The critical coupling of a finite-range well in five dimensions

A particle in five dimensions has H = p² − λv, with ħ = 1, v = 1/r + 3 for r < 1 and v = 0 beyond. Enclose the coupling λ₁ above which it has a negative level with angular momentum ℓ = 1.

Bounds are rounded outwards (lower ones down, upper ones up). Gaps and percentages come from the rounded numbers as printed.

Writing ψ = rYf(r), with Y a spherical harmonic, makes f a radial function in 7 dimensions, with ∇²f = f″ + 6f′/r and weight r⁶. At zero energy f ∝ 1/r⁵ outside, so f′(1) = −5f(1). Let G invert f ↦ −∇²f; here Grⁿ = ((n + 7)/5 − rⁿ⁺²)/((n + 2)(n + 7)). Then 1/λ₁ is the top eigenvalue of the positive Birman–Schwinger operator K = Gv. The trace of K is (Gv)(0) = 1/5 + 3/10 = 1/2, so λ₁ ≥ 2.

For f > 0 and g = Kf, −∇²g = vf, so Barta's inequality and the Rayleigh quotient of g give inf f/g ≤ λ₁ ≤ ∫vfg/∫vg². Integrals use ∫rⁿ = 1/(n + 7) with the weight.

With f = 1, vf = 1/r + 3 and g = (1/42)h, where h = 21 − 7r − 9r².
  (21 − 7r − 9r²)(f/g − 2) = 14r + 18r² ≥ 0
  ∫vfh = 7/2 + 8 − 15/4 − 3 = 19/4
  ∫vh² = 147/2 + 147 − 1211/8 − 287/3 + 459/10 + 243/11 = 54713/1320
So λ₁ ≥ 2 and λ₁ ≤ 42·(19/4)/(54713/1320) < 4.82.

With f = 21 − 7r − 9r², vf = 21/r + 56 − 30r − 27r² and g = (1/20)h, where h = 129 − 70r − 80r² + 25r³ + 15r⁴.
  (129 − 70r − 80r² + 25r³ + 15r⁴)(f/g − 13/4) = 3/4 + 175r/2 + 80r² − 325r³/4 − 195r⁴/4 = r(1 − r)(50 + 130r + 195r²/4) + 75r/2 + 3/4 ≥ 0
  ∫vfh = 903/2 + 822 − 4735/4 − 5338/9 + 1201/2 + 2250/11 − 375/4 − 405/13 = 455033/2574
  ∫vh² = 5547/2 + 31863/7 − 8740 − 29570/9 + 5972 + 14210/11 − 20075/12 − 4575/13 + 2475/14 + 45 = 27407747/36036
So λ₁ ≥ 13/4 = 3.25 and λ₁ ≤ 20·(455033/2574)/(27407747/36036) < 4.65.

So 3.25 ≤ λ₁ ≤ 4.65, a gap of 30% of λ₁ itself. Numerically (uncertified) λ₁ ≈ 4.626. On the same scale the lower bounds 2.00, 2.00 and 3.25 miss it by 57%, 57% and 30%, and the upper bounds 4.82 and 4.65 by 4.2% and 0.52%.